Temple's inequality for a three-term power-law potential in three dimensions

(a) A particle in three dimensions has H = −∇² + V with V = 9r² − 4r − 16/r (ħ²/2m = 1). E₀ is its lowest energy. Enclose E₀ from the mean and variance of H in simple states, with a proved bound on the next level.
(b) E₀ is its lowest energy with angular momentum ℓ = 1. The rest is as in (a).
(c) E₀ is its lowest energy with angular momentum ℓ = 2. The rest is as in (a).

Bounds are rounded outwards (lower ones down, upper ones up), ρ is rounded down, and energy variances are rounded up. Gaps and percentages come from the rounded numbers as printed.

(a) The ground state has no node, so work among radial states. Here ∇²ψ = ψ″ + 2ψ′/r, with weight r².

Let E₁ be the next level in this sector. The Coulomb potential V₀ = −18/r has levels eₙ = −81/(n + 1)². Since
  r(V − V₀ − 4) = 9r³ − 4r² − 4r + 2 = 9r(r − 2/3)² + 8(r − 1/2)² ≥ 0
min–max gives E₁ ≥ −81/4 + 4 = −65/4.

If E₁ ≥ ρ, then (H − E₀)(H − ρ) ≥ 0, so a state of mean energy η < ρ and variance σ² gives Temple's bounds η − σ²/(ρ − η) ≤ E₀ ≤ η. Take ρ = −65/4.

For ψ = φ = e^(−8r), (H + 64)ψ = (9r² − 4r)φ. Averaging over the normalized φ², ⟨rⁿ⁺¹⟩/⟨rⁿ⟩ = (n + 3)/16, so ⟨r⟩ = 3/16, ⟨r²⟩ = 3/64, ⟨r³⟩ = 15/1024 and ⟨r⁴⟩ = 45/8192. Then
  (ψ, (H + 64)ψ) = ⟨9r² − 4r⟩ = 27/64 − 3/4 = −21/64
  ‖(H + 64)ψ‖² = ⟨81r⁴ − 72r³ + 16r²⟩ = 3645/8192 − 135/128 + 3/4 = 1149/8192
so η = −64 − 21/64 = −4117/64 and σ² = 1149/8192 − (21/64)² = 267/8192. Thus E₀ ≥ −4117/64 − (267/8192)/(−65/4 + 4117/64) > −64.32881.

So −64.32881 ≤ E₀ ≤ −64.32812, a gap of 0.0011% of the kinetic energy (64.1). Numerically (uncertified) E₀ ≈ −64.328604. On the same scale the lower bound misses it by 0.00032%, and the upper by 0.00076%. With the numerical E₁ ≈ −13.79 for ρ, this state would give about −64.328770 (uncertified).

(b) Writing ψ = rYf(r), with Y a spherical harmonic, makes f a radial function in 5 dimensions, with ∇²f = f″ + 4f′/r and weight r⁴.

The Coulomb potential V₀ = −24/r has levels eₙ = −144/(n + 2)². Since
  r(V − V₀ − 12) = 9r³ − 4r² − 12r + 8 = 9r(r − 2/3)² + 8(r − 1)² ≥ 0
min–max gives E₁ ≥ −16 + 12 = −4.

Take ρ = −4.

For f = φ = e^(−9r/2), (H + 81/4)f = (9r² − 4r + 2/r)φ. Averaging over the normalized φ², ⟨rⁿ⁺¹⟩/⟨rⁿ⟩ = (n + 5)/9, so ⟨1/r²⟩ = 27/4, ⟨1/r⟩ = 9/4, ⟨r⟩ = 5/9, ⟨r²⟩ = 10/27, ⟨r³⟩ = 70/243 and ⟨r⁴⟩ = 560/2187. Then
  (f, (H + 81/4)f) = ⟨9r² − 4r + 2/r⟩ = 10/3 − 20/9 + 9/2 = 101/18
  ‖(H + 81/4)f‖² = ⟨81r⁴ − 72r³ + 16r² + 36r − 16 + 4/r²⟩ = 560/27 − 560/27 + 160/27 + 20 − 16 + 27 = 997/27
so η = −81/4 + 101/18 = −527/36 and σ² = 997/27 − (101/18)² = 1763/324. Thus E₀ ≥ −527/36 − (1763/324)/(−4 + 527/36) = −69631/4596 > −15.16.

So −15.16 ≤ E₀ ≤ −14.63, a gap of 2.7% of the kinetic energy (19.8). Numerically (uncertified) E₀ ≈ −14.751. On the same scale the lower bound misses it by 2.1%, and the upper by 0.61%. With the numerical E₁ ≈ 1.622 for ρ, this state would give about −14.974 (uncertified).

(c) Writing ψ = r²Yf(r), with Y a spherical harmonic, makes f a radial function in 7 dimensions, with ∇²f = f″ + 6f′/r and weight r⁶.

The isotonic potential V₀ = 289r²/36 − 44/(9r²) has levels eₙ = (17/6)(4n + 13/3). Since
  r²(V − V₀ + 1250/81) = 35r⁴/36 − 4r³ + 1250r²/81 − 16r + 44/9 = (r − 2/3)²[(9/44)(r − 22/3)² + 76r²/99] + 8r³/27 ≥ 0
min–max gives E₁ ≥ 425/18 − 1250/81 = 1325/162.

Take ρ = 8.

For f = φ = e^(−4r), (H + 16)f = (9r² − 4r + 8/r)φ. Averaging over the normalized φ², ⟨rⁿ⁺¹⟩/⟨rⁿ⟩ = (n + 7)/8, so ⟨1/r²⟩ = 32/15, ⟨1/r⟩ = 4/3, ⟨r⟩ = 7/8, ⟨r²⟩ = 7/8, ⟨r³⟩ = 63/64 and ⟨r⁴⟩ = 315/256. Then
  (f, (H + 16)f) = ⟨9r² − 4r + 8/r⟩ = 63/8 − 7/2 + 32/3 = 361/24
  ‖(H + 16)f‖² = ⟨81r⁴ − 72r³ + 16r² + 144r − 64 + 64/r²⟩ = 25515/256 − 567/8 + 14 + 126 − 64 + 2048/15 = 926693/3840
so η = −16 + 361/24 = −23/24 and σ² = 926693/3840 − (361/24)² < 15.1. Thus E₀ ≥ −23/24 − 15.1/(8 + 23/24) > −2.65.

So −2.65 ≤ E₀ ≤ −0.95, a gap of 11% of the kinetic energy (16.0). Numerically (uncertified) E₀ ≈ −1.431. On the same scale the lower bound misses it by 7.6%, and the upper by 3.0%. With the numerical E₁ ≈ 11.55 for ρ, this state would give about −2.166 (uncertified).